The transverse-field Ising model on a hexagonal antiprism, at Γ = 4

With Pauli matrices on 12 sites, H = C − Γ Σ Xᵢ and C = Σ J ZᵢZⱼ over 24 bonds:
J = 2 on 1–8, 2–9, 3–10, 4–11, 5–12, 6–7
J = 1 on the path 1–2–…–6, the path 7–8–…–12, 1–6, 1–7, 2–8, 3–9, 4–10, 5–11, 6–12, 7–12
Bound the lowest energy E₀.

Bounds are rounded outwards (lower ones down, upper ones up), and the values g(b) are rounded down before they are summed. Errors come from the printed bounds.

C is least, −18, in 2 configurations, such as {1,3,5,7,9,11} down, which frustrates 1–7, 2–8, 3–9, 4–10, 5–11, 6–12. So −18 − 12×4 = −66 ≤ E₀ ≤ −48, the energy with every X = 1. Give each site half of its bonds' energy, of size at most ½Σ|J|. Xᵢ anticommutes with that, so E₀ ≥ −12×√(4² + 2.5²) ≥ −56.604.

No off-diagonal element is positive, so E₀ ≥ min Hψ/ψ over configurations, for any ψ > 0 (Barta). Take ψ = r^(C/2) with r = 0.897. If flipping site i raises C by 2bᵢ, then Hψ/ψ = Σ g(bᵢ) with g(b) = −b/2 − 4×0.897ᵇ, which is at least −4.823 at b = 5, −4.387 at 3, −4.088 at 1, −3.96 at −1, −4.043 at −3, −4.389 at −5. The worst configuration at 7 of the 20 values of C:
C | configurations | down spins of the worst | Hψ/ψ
−18 | 2 | {1,3,5,7,9,11} | 12g(3) ≥ −52.644
−14 | 30 | {1,3,4,5,7,9} | 8g(3) + 4g(1) ≥ −51.448
−12 | 72 | {1,3,5,7,9} | g(5) + 7g(3) + 2g(1) + g(−1) + g(−3) ≥ −51.711
−4 | 432 | {1,2,5,7,9} | 2g(5) + 2g(3) + 3g(1) + 2g(−1) + 3g(−3) ≥ −50.733
4 | 384 | {1,5,7} | g(5) + 3g(3) + 2g(1) + 3g(−3) + 3g(−5) ≥ −51.456
10 | 156 | {5,7} | 2g(5) + 2g(1) + 4g(−3) + 4g(−5) ≥ −51.55
30 | 2 | {} | 12g(−5) ≥ −52.668
The other 13 values of C give at least −51.635, so Barta's bound is E₀ ≥ −52.668.

The eigenvector certifies −50.22221 ≤ E₀ ≤ −50.22220. It has mean X ≈ 0.96, and weight ≈ 0.0041 on the 2 minima of C. Optimized Barta and Rayleigh bounds, with sizes counted after symmetry, and errors from that upper end relative to the 2.2222 that it gains below −48:
  log ψ ∝ C (1 parameter): −52.646 (109%) and −50.194 (1.3%)
  a weight per bond (3 parameters): −51.625 (63%) and −50.204 (0.82%)
  + ZᵢZⱼ at distance 2 (6 parameters): −50.468 (11%) and −50.22179 (0.018%)
  + all ZᵢZⱼ (9 parameters): −50.353 (5.9%) and −50.22207 (<0.01%)
  + any function of each bᵢ (12 parameters, 0.1 s): −50.255 (1.5%) and −50.22219 (<0.01%)
Minimizing ⟨H⟩ subject only to ⟨O†O⟩ ≥ 0 needs no enumeration. It gives −50.273 (2.3%; 28 moments) with O spanned by 1 and single Paulis, −50.273 (2.3%; 70 moments) with bond ZZ too and −50.22278 (0.026%; 523 moments, 2 s) with all bond strings.

The two simple lower bounds at other fields, each retuned, with wC shared out among the sites and the rest bounded by C's minimum:
Γ | w | anticommutation ≥ | r | Barta ≥ | E₀ ≤
0.25 | 0.1 | −20.45 | 0.574 | −18.57 | −18.12
1 | 0.3 | −27.60 | 0.7432 | −22.93 | −20.10
3 | 0.9 | −46.80 | 0.8711 | −41.80 | −38.85
10 | 1 | −123.70 | 0.9537 | −122.10 | −120.97